Particular solutions in a convex pentagon

The vertices are A(2, 0), B(4, 1), C(2, 4), D(0, 3) and E(0, 1), anticlockwise. Enclose the lowest eigenvalues of the continuum −∇² with hard walls.

Bounds are rounded outwards (lower ones down, upper ones up), and the relative error ε is rounded up.

In polar coordinates about a corner, with θ = 0 on the next side and continuous across the polygon, write [ν] = J_ν(1.39r) sin νθ. If ν is a multiple of 180°/angle, this vanishes on both adjacent sides. The sum u of the terms below solves −∇²u = 1.39²u exactly, and is fitted to be small on the walls. Every fit starts from an accurate finite-element estimate of the level.

corner | angle | terms | r, θ at (1.6, 1.8) | value there
A | 126.87° | 1.57[1.419] + 0.53[2.838] − 1.83[4.256] − 0.66[5.675] | 1.844, 76.0° | 0.765
B | 82.87° | −3.89[2.172] + 0.22[4.344] | 2.530, 37.9° | −1.789
C | 97.13° | 0.92[1.853] − 0.07[3.707] − 2.41[5.560] | 2.236, 53.1° | 0.503
D | 116.57° | 1.48[1.544] + 0.74[3.088] − 0.28[4.633] | 2.000, 53.1° | 0.811
E | 116.57° | 1.4[1.544] + 0.76[3.088] + 1.56[4.633] | 1.789, 53.1° | 0.718

side | u at its midpoint, corner by corner | proved bound on its size along the side
AB | −0.446 − 0.203 + 0.659 = 0.010 | 0.036
BC | 0.542 − 0.163 − 0.356 = 0.023 | 0.027
CD | −0.296 + 0.137 + 0.171 = 0.012 | 0.024
DE | −0.432 + 0.456 − 0.015 = 0.009 | 0.022
EA | −0.881 + 0.419 + 0.475 = 0.013 | 0.030

On the disc of radius 1.4 about (1.6, 1.8), the angular mean of u is 1.008 J₀(1.39r), whose square integrates to 1.008²π×1.4²(J₀² + J₁²), with J₀ = 0.255 and J₁ = 0.580 at the rim. So ‖u‖ ≥ 1.58. Then ε = (wall maximum)√area/‖u‖ ≤ 0.036√10/1.58 ≤ 0.073, and Moler–Payne puts a level between 1.39²/(1 ± ε), in [1.80, 2.09]. It is λ₁, since finite elements prove λ₂ ≥ 4.36. Longer sums, with the wavenumber refitted, give:

terms | relative error ε | lower | upper | time
16 | 0.0071 | 1.945 | 1.973 | 0.2 s
24 | 0.0027 | 1.953 | 1.965 | 0.2 s
32 | 0.00014 | 1.95868 | 1.95924 | 0.3 s
40 | 2.7×10⁻⁵ | 1.95890 | 1.95902 | 0.3 s
48 | 3.9×10⁻⁷ | 1.9589576 | 1.9589592 | 0.3 s

With one corner left out and all 32 terms placed at the others, ε is 0.014 without A (ν = 1.419), 0.0088 without D (ν = 1.544), 0.0078 without E (ν = 1.544), 0.0013 without C (ν = 1.853) and 0.00049 without B (ν = 2.172).

Higher levels are enclosed in the same way, and numbered by finite-element bounds on their neighbours.

level | the one before ≤ | the next ≥ | ε, 48 terms | enclosure
2 | 1.96 | 5.35 | 1.1×10⁻⁶ | 4.3995666 to 4.3995764
3 | 4.40 | 7.90 | 9.2×10⁻⁷ | 5.3995165 to 5.3995265
4 | 5.40 | 8.55 | 2.4×10⁻⁶ | 8.016921 to 8.016961